A two-dimensional donor in a magnetic field and a parabolic dot, with a flux line: moment bounds

In effective atomic units H = ½(p + A)² + 2r² − 1/r in the continuum plane, with A_φ = 1.5r + (1/3)/r and no spin. Enclose E, the lowest level that goes as e^(imφ) with m = 0 and vanishes at the origin.

Bounds are rounded outwards (lower ones down, upper ones up). Gaps and percentages come from the printed numbers.

The radial potential is (1/18)/r² − 1/r + 0.5 + 3.125r². Without the charge, the lowest radial function is g = r^(1/3) exp(−1.25r²), at 23/6. Write E = 23/6 − b. Then b > 0, and dropping the r² term gives b ≤ 304/75.

The true radial function ψ is positive, so μⱼ = ∫rʲgψ dr are moments of a positive measure. Testing the equation against rʲg gives (b + 2.5j)μⱼ₊₁ = μⱼ + ½j(j + 2/3)μⱼ₋₁. From μ₀ = 1,
  μ₁ = 1/b
  μ₂ = (μ₁ + (5/6)μ₀)/(b + 2.5) = (6 + 5b)/[3b(5 + 2b)]
  μ₃ = (μ₂ + (8/3)μ₁)/(b + 5) = (46 + 21b)/[3b(5 + 2b)(5 + b)]
  μ₄ = (μ₃ + (11/2)μ₂)/(b + 7.5) = (422 + 383b + 55b²)/[3b(5 + 2b)(5 + b)(15 + 2b)]
  μ₅ = (μ₄ + (28/3)μ₃)/(b + 10) = (20586 + 12545b + 1341b²)/[9b(5 + 2b)(5 + b)(15 + 2b)(10 + b)]
  μ₆ = (μ₅ + (85/6)μ₄)/(b + 12.5) = (399872 + 386510b + 81987b² + 4675b³)/[9b(5 + 2b)(5 + b)(15 + 2b)(10 + b)(25 + 2b)]

So every Hankel determinant of the moments is positive. Each is cleared of positive factors here, and solved within the interval left so far.
  μ₀μ₂ − μ₁²: −3 + b² > 0, so b ≥ 1.7320.
  μ₁μ₃ − μ₂²: 510 + 255b − 59b² − 25b³ > 0, so b ≤ 3.0864.
  3×3, from μ₀ to μ₄: 65250 − 181125b − 250050b² − 37650b³ + 42920b⁴ + 15818b⁵ + 1400b⁶ > 0, so b ≥ 2.1843.
  3×3, from μ₁ to μ₅: 253831500 + 366340500b + 154463775b² − 15262950b³ − 30992080b⁴ − 9422602b⁵ − 1169170b⁶ − 52200b⁷ > 0, so b ≤ 2.3247.

To illustrate, take b a little off the final result. At b = 2.25, μ₁ to μ₆ are 0.444444, 0.269006, 0.200578, 0.172319, 0.166888 and 0.176819, and the matrix from μ₀ has pivots 1.00, 0.0715, 0.00812 and −0.0031. At b = 2.29, μ₁ to μ₇ are 0.436681, 0.265139, 0.196107, 0.168986, 0.162679, 0.172863 and 0.198174, and the matrix from μ₁ has pivots 0.437, 0.0351, 0.00367 and −0.0066. So both are excluded.

Exact root isolation continues this, with abs(b) taken at the last upper bound:
last moment | degree in b | b ≥ | b ≤ | gap/abs(b) | seconds
μ₂ | 2 | 1.7 | 4.1 | 1.1 | <0.001
μ₃ | 3 | 1.7 | 3.1 | 0.62 | 0.001
μ₄ | 6 | 2.18 | 3.09 | 0.40 | 0.002
μ₅ | 7 | 2.18 | 2.33 | 0.066 | 0.003
μ₆ | 12 | 2.260 | 2.325 | 0.029 | 0.006
μ₇ | 14 | 2.260 | 2.275 | 0.0066 | 0.008
μ₈ | 20 | 2.2694 | 2.2749 | 0.0024 | 0.01
μ₉ | 22 | 2.2694 | 2.2708 | 6.2e-4 | 0.02
μ₁₀ | 30 | 2.27031 | 2.27077 | 2.0e-4 | 0.04
μ₁₁ | 33 | 2.27031 | 2.27043 | 5.3e-5 | 0.05
μ₁₂ | 42 | 2.270391 | 2.270429 | 1.7e-5 | 0.09
μ₁₃ | 45 | 2.2703914 | 2.2704007 | 4.1e-6 | 0.1
μ₁₄ | 56 | 2.2703976 | 2.2704007 | 1.4e-6 | 0.2
So 1.5629326 ≤ E ≤ 1.5629358. First-order theory gives b ≈ √2.5·Γ(5/6)/Γ(4/3) ≈ 1.999, which understates the binding by 12%.